Whole electrons as constraints: quartet OsH as its bond stretches, (9e, 7o)

The bond length is set to r = 1.59, 3.2, 4 and 5.1 Å. At each point H is the Coulomb Hamiltonian of 9 electrons in the 7 active orbitals of a ⁴A₂ CASSCF/def2-TZVP (core potential on Os) solution, with 4 inner orbitals (2 a₁, 1 b₁, 1 b₂) kept full. This finite model is defined by its integrals in double precision, and its lower bounds say nothing about the continuum.

The active orbitals are rotated to diagonalize their Löwdin population on one side of the bond, A (Os), assigned to A if that exceeds ½, and made natural within each side. At 5.1 Å, A has orbitals 1, 2, 3, 4, 5 and 6 of these (C2v labels):
1 (b₁): Os 5dπ
2 (b₂): Os 5dπ
3 (a₁): Os 5dδ
4 (a₂): Os 5dδ
5 (a₁): σ on Os; Os 5d 84%, Os 6s 16%
6 (a₁): σ on Os; Os 6s 84%, Os 5d 16%
7 (a₁): H 1sσ

E(r) is H's lowest quartet eigenvalue, in millihartree (mEh) from −90.396 hartree, and the stretching energy is E(5.1 Å) − E(1.59 Å). Do the density-matrix lower bounds share out fractions of an electron, and what does it buy to forbid that?

Energy bounds are rounded outwards (lower ones down, upper ones up). The gaps and percentages that follow come from the printed numbers.

⟨H⟩ is linear in the one- and two-electron density matrices (the moments), so its minimum under conditions that every state obeys is a lower bound, here certified in interval arithmetic. The minimizing moments are called the optimum. With annihilators a, occupations n = a†a and their total N, ⟨B†B⟩ ≥ 0 for any linear combination B of monomials aa (D), a†a† (Q) or a†a (G). For aaa (T1) or a†aa (T2), the three-electron terms cancel in ⟨B†B + BB†⟩ ≥ 0. With S_z = S = 3/2, the sum rules are ⟨X(N↑ − 6)⟩ = ⟨X(N↓ − 3)⟩ = ⟨XS₊⟩ = 0 for X = 1 or a†a.

A count K, meaning a sum of occupations with integer coefficients, has integer eigenvalues, so ⟨(K − j)(K − j − 1)⟩ ≥ 0 for every whole j. This cut is linear in the moments. It says that if ⟨K⟩ has the fractional part f, then K's variance is at least f(1 − f), where G only asks for 0.

Full CI gives a numerically exact trial state Ψ, and a stretching energy of 88.14 mEh. Each lower bound below is followed by its gap to the trial energy, as a share of that. N_A counts the active electrons on A, and is listed by its mean and variance (rounded and uncertified).
r | E ≤ | N_A in Ψ | E ≥ by DQG | its N_A | E ≥ by DQG+T1+T2 | its N_A
1.59 Å | 0.091 | 7.875, 0.361 | −1.043 (1.3%) | 7.875, 0.358 | 0.084 (0.0079%) | 7.875, 0.361
3.2 Å | 84.105 | 7.982, 0.040 | 73.74 (12%) | 7.975, 0.040 | 83.591 (0.58%) | 7.982, 0.040
4 Å | 87.790 | 7.998, 0.005 | 76.42 (13%) | 7.990, 0.011 | 86.411 (1.6%) | 7.998, 0.004
5.1 Å | 88.231 | 8.000, 0.000 | 76.96 (13%) | 7.994, 0.006 | 86.508 (2.0%) | 8.000, 0.000
At 5.1 Å neither optimum clearly breaks the cut for N_A, but other counts can still be too sharp.

At 5.1 Å, Ψ has the leading weights |2211111⟩ 0.836, |1122111⟩ 0.164 (digits are occupations), and the mean occupations 1.84, 1.84, 1.16, 1.16, 1.00, 1.00, 1.00. The DQG optimum has 1.60, 1.60, 1.18, 1.18, 1.17, 1.26, 1.01. A search over coefficients 0 and ±1 now adds, at first one at a time, cuts that are violated by over 0.001 (n with no arrow counts both spins). Each line describes the optimum under the cuts above it, only the first few are shown, and a sum marked ≈ was taken before rounding. From DQG, each line's cut is the best of up to six tried.

From DQG, where E ≥ 76.96:
K = n₆↓ + n₇ has the mean 0.285 + 1.006 ≈ 1.291 and, from its terms' variances and covariances, the variance 0.204 + 0.006 + 2(−0.029) ≈ 0.152, below 0.291×0.709 = 0.206 (in Ψ, 1.051 and 0.048). Imposing ⟨(K − 1)(K − 2)⟩ ≥ 0 gives E ≥ 77.84, with 7.8% of the gap closed.
K = n₁↓ + n₂↓ + n₃ + n₄ has the mean 3.800 and the variance 0.100, below 0.800×0.200 = 0.160 (in Ψ, 4.016 and 0.016). Imposing ⟨(K − 3)(K − 4)⟩ ≥ 0 gives E ≥ 77.89, with 8.3% of the gap closed so far.
K = n₁↓ + n₇ has the mean 1.669 and the variance 0.205, below 0.669×0.331 = 0.221 (in Ψ, 1.844 and 0.132). Imposing ⟨(K − 1)(K − 2)⟩ ≥ 0 gives E ≥ 77.92, with 8.5% of the gap closed so far.
K = n₂↓ + n₇ has the mean 1.673 and the variance 0.199, below 0.673×0.327 = 0.220 (in Ψ, 1.844 and 0.132). Imposing ⟨(K − 1)(K − 2)⟩ ≥ 0 gives E ≥ 77.99, with 9.1% of the gap closed so far.

At 3.2 Å, the orbitals are 1 [Os 5dπ, b₁], 2 [Os 5dπ, b₂], 3 [Os 5dδ, a₁], 4 [Os 5dδ, a₂], 5 [σ on Os, a₁], 6 [σ on Os, a₁] and 7 [H 1sσ, a₁], with the first 6 on A. Ψ has the leading weights |2211111⟩ 0.810, |1122111⟩ 0.149, |2211102⟩ 0.025, |2211120⟩ 0.0095, and the mean occupations 1.84, 1.84, 1.15, 1.15, 1.00, 0.98, 1.02. The DQG optimum has 1.58, 1.58, 1.25, 1.25, 1.21, 1.10, 1.02.

From DQG, where E ≥ 73.74:
K = n₆↓ + n₇ has the mean 0.199 + 1.025 ≈ 1.224 and, from its terms' variances and covariances, the variance 0.159 + 0.040 + 2(−0.030) ≈ 0.139, below 0.224×0.776 = 0.174 (in Ψ, 1.128 and 0.112). Imposing ⟨(K − 1)(K − 2)⟩ ≥ 0 gives E ≥ 74.40, with 6.4% of the gap closed.
K = n₅ + n₆ + n₇ has the mean 3.274 and the variance 0.183, below 0.274×0.726 = 0.199 (in Ψ, 3.001 and 0.002). Imposing ⟨(K − 3)(K − 4)⟩ ≥ 0 gains next to nothing.

The lower bounds after up to 13 such cuts each (at most 12 a round), with the share of each gap that the cut for N_A alone closes, and that all of them close (– if the search found none violated by over 0.001 at the start, or there was no gap):
r | DQG and cuts | N_A alone | all cuts | DQG+T1+T2 and cuts | N_A alone | all cuts
1.59 Å | −1.043 (1.3%) | – | – | 0.084 (0.0079%) | – | –
3.2 Å | 74.40 (11%) | – | 6.4% | 83.591 (0.58%) | – | –
4 Å | 77.64 (12%) | – | 11% | 86.411 (1.6%) | – | –
5.1 Å | 78.04 (12%) | – | 9.6% | 86.508 (2.0%) | – | –

At 5.1 Å, DQG with cuts (27 s, the whole search included) is still looser than DQG+T1+T2 without (7.0 s). In this orbital space the stretching energy is at least 76.96 − 0.091 = 76.869 mEh by DQG, and at least 86.508 − 0.091 = 86.417 by DQG+T1+T2.